Delsarte–Yudin bounds for 44 particles on the sphere S³ with the soft-core repulsion 1/(1 + (r/0.8)³)

N = 44 classical particles lie on the unit sphere in ℝ⁴, and r is the chord between two. The energy E sums 1/(1 + (r/0.8)³) over all 946 pairs, and E₀ is its minimum. Particles may coincide.

Bounds are rounded outwards (lower ones down, upper ones up). Gaps and the slack on the trial come from the printed bounds, and shares of the slack are rounded so that they add up.

Write 1/(1 + (r/0.8)³) as f(t), with t = x·y = 1 − r²/2. The zonal polynomials of S³ are P₁ = t, P₂ = (4t² − 1)/3, P₃ = 2t³ − t, P₄ = (16t⁴ − 12t² + 1)/5, P₅ = (16t⁵ − 16t³ + 3t)/3, … By the addition theorem, each structure factor S_k = 1 + (1/22) Σ_pairs P_k(t) is a sum of squares. For h = Σ c_k P_k,
E = 968 c₀ − 22 h(1) + Σ_pairs (f − h) + 22 Σ_(k≥1) c_k S_k,
so E₀ ≥ 968 c₀ − 22 h(1) if h ≤ f and c₁, c₂, … ≥ 0. Numerically f = 0.229 + 0.331 P₁ + 0.268 P₂ + 0.159 P₃ + 0.0682 P₄ + 0.0139 P₅ − 0.0103 P₆ − 0.0166 P₇ − 0.0147 P₈ + … The negative P₆ term rules out h = f.

Linear programs find h, and interval arithmetic proves h ≤ f. The dual optimum (uncertified) gives a particle w partners at each contact point t, and its first negative S_k shows the least degree worth trying next.
degree | t (w) with w ≥ 0.01 | f(t) | lower bound | next S_k ≤ −0.002 (k ≤ 20) | seconds
1 | −0.023 (43) | 0.149 | 140.8 | S₂ = −13 | 0.03
2 | −1 (8.4), 0.214 (34.6) | 0.06, 0.206 | 168.1 | S₃ = −14 | 0.04
3 | −0.52 (20.8), 0.443 (22.2) | 0.088, 0.303 | 188.47 | S₄ = −6.8 | 0.03
4 | −1 (2.9), −0.312 (23.1), 0.534 (17) | 0.06, 0.108, 0.363 | 194.31 | S₅ = −6.5 | 0.04
5 | −0.866 (4.6), −0.316 (19.3), 0.447 (18.1), 1 (1) | 0.066, 0.107, 0.306, 1 | 195.738 | S₈ = −2.4 | 0.03
8 | −1 (1.1), −0.764 (4.6), −0.3 (18.3), 0.448 (18), 1 (1) | 0.06, 0.072, 0.109, 0.306, 1 | 195.761 | S₉ = −1.8 | 0.04
11 | −0.947 (2.6), −0.544 (6.7), −0.274 (14.4), 0.442 (18.2), 1 (1) | 0.062, 0.086, 0.112, 0.303, 1 | 195.779 | – | 0.04

The best of 300 descents puts the particles on 23 sites, to within r = 0.02: 21 sites holding 2 and 2 sites holding 1. Between sites t runs from −0.999 to 0.676. Its S_k start 2.7×10⁻⁵, 7.1×10⁻⁵, 0.0038, 0.0031, 0.17, 7.5, 0.51, 2.1. Its verified energy gives 195.779 ≤ E₀ ≤ 196.128. Random positions average 216.47, so the correlation energy (the amount that the upper bound saves) is 20.34. Relative to the correlation energy, the gap is 272% at degree 1, 138% at 2, 38% at 3, 8.9% at 4, 1.9% at 5, 1.8% at 8 and 1.7% at 11.

A short certificate is exactly
h = 0.224936 + 0.31858 P₁ + 0.25005 P₂ + 0.13949 P₃ + 0.05484 P₄ + 0.0121 P₅,
with h ≤ f proved on 32 subintervals. It has h(1) = 0.999996 against f(1) = 1, so E₀ ≥ 195.738. Its slack on the trial is 0.390. From unrounded values, the S_k supply 15.4% of that, including S₃ (3.0%) and S₅ (11.3%). The table shares out the rest, assigning the trial's pairs to the nearest local minimum of f − h.
t | P₁, P₂, P₃, P₄, P₅ | f | h | pairs | share of slack
−0.866 | −0.866, 0.667, −0.433, 0.2, 0.0001 | 0.066307 | 0.066306 | 63 | 5.7%
−0.316 | −0.316, −0.2, 0.253, −0.008, −0.165 | 0.107068 | 0.107067 | 444 | 16.3%
0.447 | 0.447, −0.067, −0.268, −0.152, 0.066 | 0.305646 | 0.305645 | 418 | 62.6%
1 | 1, 1, 1, 1, 1 | 1.000000 | 0.999996 | 21 | under 0.1%

The same h gives E₀ ≥ 0.112468N² − 0.499998N for every N.
N | lower | trial's sites × occupancy | upper
42 | 177.393 | 20×2 + 2×1 | 177.631
43 | 186.453 | 21×2 + 1×1 | 186.737
44 | 195.738 | 21×2 + 2×1 | 196.128
45 | 205.247 | 22×2 + 1×1 | 205.695
46 | 214.982 | 21×2 + 4×1 | 215.499

Must particles come close? If all pairs have r ≥ r₀, h ≤ f is only needed there, and degree 20 gives E ≥ 195.838 for r₀ = 0.05, E ≥ 195.991 for r₀ = 0.1 and E ≥ 196.424 for r₀ = 0.2. The last exceeds the upper bound, so every ground state has a pair with r < 0.2.